Is Seidl's plan optimal for three particles with a Gaussian repulsion?

On a continuous line, the unit cells from x = 0 to 6 have constant densities ρ = A 0.1, B 0.2, C 0.3, D 0.6, E 0.9, F 0.9. Pairs at distance d repel with w = exp(−d²/20.25). V is the least mean repulsion of any plan, a joint distribution of the 3 positions with density ρ.

Bounds on V are rounded outwards (lower ones down, upper ones up), and percentages come from the printed numbers. Numbers after “at least” are rounded down, and those after “within” up, as is the constant κ.

With ∫xρ = 12.2 and ∫x²ρ = 55.400, the mean d² of a pair is at most (55.400 − 148.84/3) ≈ 5.787, which would need a fixed centre of mass. As w is falling and convex in d², V ≥ 2.254.

The running totals of ρ are 0.1, 0.3, 0.6, 1.2, 2.1, 3. Seidl's plan puts particles where they reach t, t + 1 and t + 2, for t uniform in (0, 1), moving linearly through
t | positions | repulsion, at the unrounded positions
0 | 0, 3.67, 4.89 | 1.751
0.1 | 1, 3.83, 5 | 2.061
0.2 | 1.5, 4, 5.11 | 2.201
0.3 | 2, 4.11, 5.22 | 2.342
0.6 | 3, 4.44, 5.56 | 2.567
1 | 3.67, 4.89, 6 | 2.634
Integrating over t gives V ≤ 2.408258. The plan would be optimal if w were convex in d, but w is concave below d ≈ 3.18. The tangent at d = 5.05 stays under w down to 0, and using it on that stretch makes w convex and gives V ≥ 2.143653. The two differ because neighbours come within 1.12.

A plan on cell centres becomes a continuous one, with the same distances, when all particles slide together across their cells. This one gives V ≤ 2.395:
probability | cells | d | repulsion, rounded
0.1 | AEF | 4, 5, 1 | 0.454 + 0.291 + 0.952 = 1.697
0.2 | BEF | 3, 4, 1 | 0.641 + 0.454 + 0.952 = 2.047
0.3 | CEF | 2, 3, 1 | 0.821 + 0.641 + 0.952 = 2.414
0.2 | DDF | 0, 2, 2 | 1.000 + 0.821 + 0.821 = 2.642
0.1 | DEE | 1, 1, 0 | 0.952 + 0.952 + 1.000 = 2.904
0.1 | DEF | 1, 2, 1 | 0.952 + 0.821 + 0.952 = 2.725

For a lower bound, take any plan and round each coordinate up or down at random, independently and without bias, to a mesh of spacing h. That adds a variance of h²/6 on average, so if w″ ≤ κ the repulsion rises by at most κh²/6 for each pair, or κh²/2 in all. Here w″ peaks at d² = 30.375, and κ = 0.0441 suffices. Whatever the plan, each cell's weight goes equally to its ends, giving node occupations m. So for any potential u on the nodes, the rounded plan costs at least the mesh bound, Σmu + min(repulsion − Σu), minimized over all their configurations. For h = 1, with an optimal u rounded:
x = 0, 1, 2, 3, 4, 5, 6: m = 0.05, 0.15, 0.25, 0.45, 0.75, 0.9, 0.45; u = 0, 0.326, 0.7, 1.046, 1.225, 1.129, 0.818
Rounded down, Σmu is 2.9975 and the minimum is −0.6765, with particles at 1, 5 and 5.

Finer meshes, with upper bounds from sliding plans across cells of side h (the best of which stands for V in gap/V), give
h | nodes | mesh bound | κh²/2, rounded up | V ≥ | V ≤ | gap/V | time
1 | 7 | 2.321 | 0.023 | 2.298 | 2.395 | 4.1% | 0.01 s
1/2 | 13 | 2.3537 | 0.0056 | 2.3481 | 2.3707 | 0.96% | 0.01 s
1/4 | 25 | 2.3606 | 0.0014 | 2.3592 | 2.3649 | 0.24% | 0.02 s
1/8 | 49 | 2.36244 | 0.00035 | 2.36209 | 2.36351 | 0.060% | 0.05 s
1/16 | 97 | 2.36291 | 0.00009 | 2.36282 | 2.36318 | 0.015% | 0.2 s
1/32 | 193 | 2.363024 | 0.000022 | 2.363002 | 2.363090 | 0.0037% | 1 s

In the finest mesh plan, particles can coincide, and the centre of mass has variance 0.093, against 0.29 in Seidl's. A particle's mean distance to its nearest neighbour, by its cell, is (uncertified)
cell | A | B | C | D | E | F
Seidl's plan | 3.25 | 2.49 | 1.78 | 1.28 | 1.12 | 1.11
mesh plan | 4.24 | 3.26 | 1.91 | 0.52 | 0.62 | 1.21

The best of these bounds are 2.363002 ≤ V ≤ 2.363090, so Seidl's plan is too high by at least 1.9%. Changing the range in w = exp(−d²/s), and taking the better of the mesh h = 1/16 and the bounds from Seidl's plan:
s | V ≥ | V ≤ | Seidl's plan | which is
2.25 | 0.879536 | 0.880846 | 0.881198 | too high by at least 0.039%
6.25 | 1.6234 | 1.6243 | 1.6566 | too high by at least 1.9%
49 | 2.6938 | 2.6941 | 2.7251 | too high by at least 1.1%
182.25 | 2.9088 | 2.9090 | 2.9211 | too high by at least 0.41%